The ⁷G terms of h¹⁴ with Coulomb repulsion in a trap: a test of Hund's first rule by pair counting

14 electrons occupy the 22 states of one l = 5 shell, without spin–orbit coupling. With n_λ the number of pairs of orbital angular momentum λ,
H = 100 n₀ + 45 n₁ + 33 n₂ + 9 n₃ + 3 n₄ − 12 n₅ − 12 n₆ − 21 n₇ − 12 n₈ − 16 n₉ + 29 n₁₀,
scaled and rounded from Coulomb repulsion between nodeless oscillator orbitals, less its monopole part. Bound E, the lowest of the 16 ⁷G terms, and compare it with the term that Hund's rules pick.

Bounds are rounded outwards (lower ones down, upper ones up), the certificate's collected terms down, and the distance to Hund's term up. Gaps and percentages come from the printed numbers.

Hund's term ⁹Q occurs once and contains the determinant with m = 5, …, −5 up and m = 5, 4, 3 down. That has n₀ = 3/11, n₁ = 42/11, n₂ = 15/11, n₃ = 98/11, n₄ = 27/11, n₅ = 14, n₆ = 39/11, n₇ ≈ 19.80, n₈ = 51/11, n₉ ≈ 26.48 and n₁₀ = 63/11, so, from the unrounded numbers, E(⁹Q) ≈ −607.802.

Minimizing ⟨H⟩ over mean n_λ ≥ 0, under conditions that every state obeys, bounds E from below. Of the 91 pairs, spin 3 makes Y = n₁ + n₃ + n₅ + n₇ + n₉ = S(S + 1)/2 + 3·14·12/8 = 69 triplets. L = 4 fixes X = 2 n₁ + 6 n₂ + 12 n₃ + 20 n₄ + 30 n₅ + 42 n₆ + 56 n₇ + 72 n₈ + 90 n₉ + 110 n₁₀ at 20 + 14·12·30 = 5060. So E ≥ −1713.0, at n₆ = 194/15, n₇ = 69 and n₈ = 136/15. The squares of the charge and spin multipoles of rank k ≤ 10 can't be negative: G_k = 14 + 2 Σ R_k n_λ ≥ 0 and G′_k = 42 + 2 (Σ_(λ odd) − 3 Σ_(λ even)) R_k n_λ ≥ 0, with the 6j symbol R_k = 11(−1)^λ{5 5 λ; 5 5 k}. The eight holes form pairs too. In a channel of w = 2λ + 1 (singlet) or 3(2λ + 1) (triplet) states, reordering the operators counts h_λ = n_λ + w(1 − 2·14/22) ≥ 0 of them, so n₀ ≥ 3/11, n₁ ≥ 27/11, n₂ ≥ 15/11, n₃ ≥ 63/11, n₄ ≥ 27/11, n₅ ≥ 9, n₆ ≥ 39/11, n₇ ≥ 135/11, n₈ ≥ 51/11, n₉ ≥ 171/11 and n₁₀ ≥ 63/11. With v particles unpaired (the seniority), the quasi-spin Casimir gives n₀ = (14 − v)(10 − v)/44. The levels divide into 2 with v = 6 and 14 with v = 8, so n₀ ≤ 8/11.

Each step imposes the violated condition that raises the bound most. Only the closest runners-up are named, and bounds come from the unrounded minima.
1. G₂ = 14 + (390 n₀ + 351 n₁ + 277 n₂ + 176 n₃ + 60 n₄ − 55 n₅ − 149 n₆ − 198 n₇ − 174 n₈ − 45 n₉ + 225 n₁₀)/195 is −74.0 there. Imposing G₂ ≥ 0 gives E ≥ −975.3, at n₄ ≈ 18.80, n₅ ≈ 27.67, n₆ ≈ 3.20 and n₉ ≈ 41.33. In its place, n₁₀ ≥ 63/11 would give −1437.6, G₇ (which was −23) would give −1529.0 and n₃ ≥ 63/11 would give −1541.2.
2. G₄ = 14 + (234 n₀ + 156 n₁ + 36 n₂ − 69 n₃ − 107 n₄ − 60 n₅ + 36 n₆ + 96 n₇ + 36 n₈ − 108 n₉ + 36 n₁₀)/117 is −55 there. Imposing G₄ ≥ 0 gives E ≥ −713.2, at n₂ = 103/10, n₃ ≈ 12.11, n₆ = 117/10, n₇ ≈ 22.30 and n₉ ≈ 34.58. In its place, n₁₀ ≥ 63/11 would give −846.7, G′₉ (which was −29) would give −898.1 and n₁ ≥ 27/11 would give −904.1.
3. G₆ = 14 + (13260 n₀ + 3978 n₁ − 5066 n₂ − 5032 n₃ + 2040 n₄ + 5015 n₅ − 1271 n₆ − 4878 n₇ + 4614 n₈ − 1665 n₉ + 225 n₁₀)/6630 is −30.4 there. Imposing G₆ ≥ 0 gives E ≥ −649.8, at n₃ ≈ 12.44, n₅ ≈ 19.93, n₆ ≈ 11.87, n₇ ≈ 17.55, n₉ ≈ 19.08 and n₁₀ ≈ 10.13. In its place, n₅ ≥ 9 would give −687.1.
4. Imposing n₀ ≥ 3/11 gives E ≥ −639.8, at n₀ = 3/11, n₃ = 645/52, n₅ ≈ 19.36, n₆ ≈ 12.04, n₇ ≈ 17.43, n₉ ≈ 19.81 and n₁₀ ≈ 9.69. In its place, n₈ ≥ 51/11 would give −646.6.
5. Imposing n₈ ≥ 51/11 gives E ≥ −636.6, at n₀ = 3/11, n₃ ≈ 14.97, n₅ ≈ 16.89, n₆ ≈ 8.64, n₇ ≈ 17.52, n₈ = 51/11, n₉ ≈ 19.62 and n₁₀ ≈ 8.46. In its place, n₄ ≥ 27/11 would give −639.1.
6. G₉ = 14 − (16796 n₀ − 8398 n₁ − 1938 n₂ + 7752 n₃ − 7752 n₄ + 4845 n₅ − 2109 n₆ + 646 n₇ − 134 n₈ + 17 n₉ − n₁₀)/8398 is −9.25 there. Imposing G₉ ≥ 0 gives E ≥ −636.0, at n₀ = 3/11, n₁ ≈ 3.42, n₃ ≈ 12.75, n₅ ≈ 12.29, n₆ ≈ 12.27, n₇ ≈ 14.59, n₈ = 51/11, n₉ ≈ 25.94 and n₁₀ ≈ 4.82. In its place, n₄ ≥ 27/11 would give −636.0.
7. Imposing n₄ ≥ 27/11 gives E ≥ −635.5, at n₀ = 3/11, n₁ ≈ 2.38, n₃ ≈ 12.43, n₄ = 27/11, n₅ ≈ 12.96, n₆ ≈ 8.66, n₇ ≈ 17.57, n₈ = 51/11, n₉ ≈ 23.66 and n₁₀ ≈ 5.98. In its place, n₂ ≥ 15/11 would give −635.6.
8. Imposing n₂ ≥ 15/11 gives E ≥ −635.1, at n₀ = 3/11, n₁ ≈ 1.90, n₂ = 15/11, n₃ ≈ 11.28, n₄ = 27/11, n₅ ≈ 13.88, n₆ ≈ 7.39, n₇ ≈ 18.19, n₈ = 51/11, n₉ ≈ 23.75 and n₁₀ ≈ 5.89. In its place, n₁ ≥ 27/11 would give −635.5.
9. Imposing n₁ ≥ 27/11 gives E ≥ −635.0, at n₀ = 3/11, n₁ = 27/11, n₂ = 15/11, n₃ ≈ 10.93, n₄ = 27/11, n₅ ≈ 13.14, n₆ ≈ 7.97, n₇ ≈ 17.72, n₈ = 51/11, n₉ ≈ 24.76 and n₁₀ ≈ 5.30.
10. Imposing n₁₀ ≥ 63/11 gives E ≥ −630.0, at n₀ = 3/11, n₁ = 27/11, n₂ = 15/11, n₃ ≈ 10.12, n₄ = 27/11, n₅ = 385/26, n₆ = 83/11, n₇ ≈ 17.48, n₈ = 51/11, n₉ ≈ 24.14 and n₁₀ = 63/11.
Now all 31 hold. For a certificate, subtract the conditions with rounded multipliers, collect terms, and give all 91 pairs the lowest coefficient:
H ≥ H − 17.126 G₂ − 3.754 G₄ − 55.973 h₀ − 3.8647 h₈ − 0.0090498 h₄ − 5.5841 h₂ − 12.855 h₁ − 11.937 h₁₀ + 5.8429 (Y − 69) + 0.055636 (X − 5060)
≥ −836.259 + 2.267 n₀ + 2.267 n₁ + 2.266 n₂ + 2.267 n₃ + 2.267 n₄ + 2.267 n₅ + 2.267 n₆ + 2.267 n₇ + 2.267 n₈ + 2.267 n₉ + 2.267 n₁₀
≥ −836.259 + 91·2.266 ≥ −630.1. The unrounded certificate, which isn't printed, proves the stronger −630.0.

The best ⁷G vector in 188 determinants, with n_λ ≈ 0.30, 3.75, 1.58, 8.88, 3.10, 14.41, 4.91, 18.58, 6.33, 23.38, 5.77, gives E ≤ −564.8. Its excess of 65.3 over −630.1 comes from the certificate's terms (multiplier times value in the unrounded state), led by 17.126·1.49 for G₂ (39%), 12.855·1.29 for h₁ (25%), 3.754·3.50 for G₄ (20%), 3.8647·1.69 for h₈ (10%) and 55.973·0.0258 for h₀ (2%). The linear program (6 ms) leaves a gap of 151% of 43.1, that vector's distance to ⁹Q. For O cubic in the fermion operators, O†O + OO† ≥ 0 has no three-body part. These T1 and T2 conditions (0.2 s) raise the bound to −597.1 (gap 75%).
So 10.7 ≤ E − E(⁹Q) ≤ 43.1, with the lower bound from the run with T1 and T2, whose own certificate isn't printed. The ⁷G terms obey Hund's first rule, though the linear program alone can't show it.

Lower and upper bounds on the lowest term of each of these types, measured from ⁹Q:
term | how many | linear program | + T1, T2 | at most
⁷S | 1 | −21.1 | 14.4 | 106.6
⁷P | 8 | −21.2 | 13.6 | 45.7
⁷D | 10 | −21.4 | 12.6 | 45.5
⁷F | 16 | −21.7 | 11.7 | 50.3
⁷G | 16 | −22.2 | 10.7 | 43.1
⁷H | 20 | −22.7 | 9.6 | 38.8
⁷I | 19 | −23.4 | 8.3 | 41.0
⁷K | 21 | −24.2 | 6.8 | 34.7
⁷L | 18 | −25.1 | 5.0 | 32.3